Completing the square for H₈⁷⁺ as an eclipsed trigonal dumbbell

Nucleus 1 (charge 1) is at (0,0,0.4); nucleus 2 (charge 1) is at (0,0,−0.4); nuclei 3–5 (charge 1) are at height z = 0.8, 0.48 from the z axis, at azimuths 0°, 120° and 240°; nuclei 6–8 (charge 1) are at height z = −0.8, 0.48 from the z axis, at azimuths 0°, 120° and 240°. They are held fixed. An electron in ℝ³, at distances r₁, …, r₈ from them, has H = −½Δ − 1/r₁ − … − 1/r₈ in atomic units. We bound its ground energy E from below by an inequality that holds point by point.

Bounds are rounded outwards (lower ones down, upper ones up). Gaps, and the percentages of them closed, come from the printed numbers.

For any real vector field F, ‖∇ψ + Fψ‖² ≥ 0 shows that E is at least the infimum of W = V + ½div F − ½|F|², V being H's potential. With unit vectors uᵢ pointing away from the nuclei, div uᵢ = 2/rᵢ. So F = u₁ + u₂ + u₃ + u₄ + u₅ + u₆ + u₇ + u₈ cancels V exactly, but reaches |F| = 8 far away and proves only E ≥ −32.

The point group D₃h makes the sites within {1,2} and {3–8} equivalent. The distances are
site | to 1 | to 2 | to 3 | to 4 | to 5 | to 6 | to 7 | to 8
1 | 0 | 0.8 | 0.625 | 0.625 | 0.625 | 1.29 | 1.29 | 1.29
3 | 0.625 | 1.29 | 0 | 0.831 | 0.831 | 1.6 | 1.80 | 1.80

Keep those cusps but let F = Σ fᵢuᵢ weaken with tᵢ = rᵢ/(rᵢ + 1). Then V + ½div F = Σ [(fᵢ − Zᵢ)/rᵢ + ½uᵢ·∇fᵢ], Zᵢ being the charges. Tuning the coefficients, and then searching among round ones nearby, gives
f₁ = 1 − 1.6t₁ − t₁² + 0.6t₁t₂ + 0.2t₁(t₆+t₇+t₈),
f₃ = 1 − 1.6t₃ − 2.1t₃² + 0.2t₃t₁ + t₃(t₄+t₅) − 0.1t₃t₆ + 0.7t₃(t₇+t₈),
and the others by symmetry. Far away every t is 1, so Σ fᵢ = 2×(−0.4) + 6×0.8 = 4 and W = −8. At some nearer points, in floating point, with W from the two rounded columns before it:
point | all tᵢ | all fᵢ | V + ½div F | ½F² | W
centroid | 0.29 0.29 0.48 0.48 0.48 0.48 0.48 0.48 | 0.59 0.59 0.53 0.53 0.53 0.53 0.53 0.53 | −7.472 | 0.000 | −7.472
midway 1–3 | 0.24 0.51 0.24 0.40 0.40 0.59 0.61 0.61 | 0.72 0.11 0.89 0.61 0.61 0.42 0.29 0.29 | −6.881 | 0.556 | −7.437
midway 3–4 | 0.32 0.55 0.29 0.29 0.42 0.62 0.62 0.64 | 0.61 0.03 0.82 0.82 0.57 0.33 0.33 0.23 | −6.207 | 1.488 | −7.695
midway 1–6 | 0.39 0.24 0.51 0.54 0.54 0.39 0.47 0.47 | 0.38 0.69 0.55 0.43 0.43 0.71 0.54 0.54 | −7.110 | 0.769 | −7.879
midway 3–6 | 0.38 0.38 0.44 0.54 0.54 0.44 0.54 0.54 | 0.44 0.44 0.70 0.45 0.45 0.70 0.45 0.45 | −6.233 | 1.604 | −7.837
At a nucleus W stays finite, but can depend on the direction of approach: −8.14 ± 0.01 at 1 and −6.94 ± 0.98 at 3. The lowest value that a search finds is −8.162, at the distances 0.48, 0.92, 1.0, 0.64, 0.63, 1.5, 1.3, 1.3 from the nuclei. Points prove nothing between them, so interval arithmetic covers space, up to symmetry, with about 30000 boxes, and proves W ≥ −8.17 in all of them and beyond. Hence E ≥ −8.17.

W is concave in the coefficients, so tuning them is a convex problem. The proved floors below come from unrounded coefficients, tuned with a penalty on their size and a margin far away to spare boxes; the last column is the optimum without those, on sample points and uncertified. If ten million boxes give no proof, the penalty is raised, and the table counts only the last try. Gaps are measured from the top of −7.8463 ≤ E ≤ −7.8444, which 17 Sturmian shells give in 1.9 s.
terms in fᵢ | coefficients | E ≥ | gap/(−E) | boxes | time | optimum
tᵢ | 2 | −9.79 | 25% | 6000 | 0.4 s | −9.76
up to tᵢ² | 4 | −8.74 | 11% | 100000 | 0.4 s | −8.73
up to tᵢ⁴ | 8 | −8.54 | 8.9% | 100000 | 0.5 s | −8.51
up to tᵢ², tᵢtⱼ | 12 | −8.01 | 2.1% | 1000000 | 8.8 s | −8.00
up to tᵢ³, tᵢtⱼ | 14 | −7.935 | 1.2% | 3000000 | 18 s | −7.928
up to tᵢ⁴, tᵢtⱼ, tᵢ²tⱼ, tᵢtⱼ² | 32 | −7.9 | 0.71% | 3000000 | 23 s | −7.854

From the optimum −8.73, two more powers of tᵢ close 25% of the gap, and the products tᵢtⱼ instead close 82%. Leaving out one product and its symmetric partners lowers the optimum −8.00 to −8.05 for t₁t₃ (0.625 apart), −8.05 for t₁t₆ (1.29 apart) and −8.04 for t₃t₇ (1.80 apart), but widens the fourth row's optimal gap by under a fifth for t₁t₂ (0.8 apart), t₃t₄ (0.831 apart) or t₃t₆ (1.6 apart).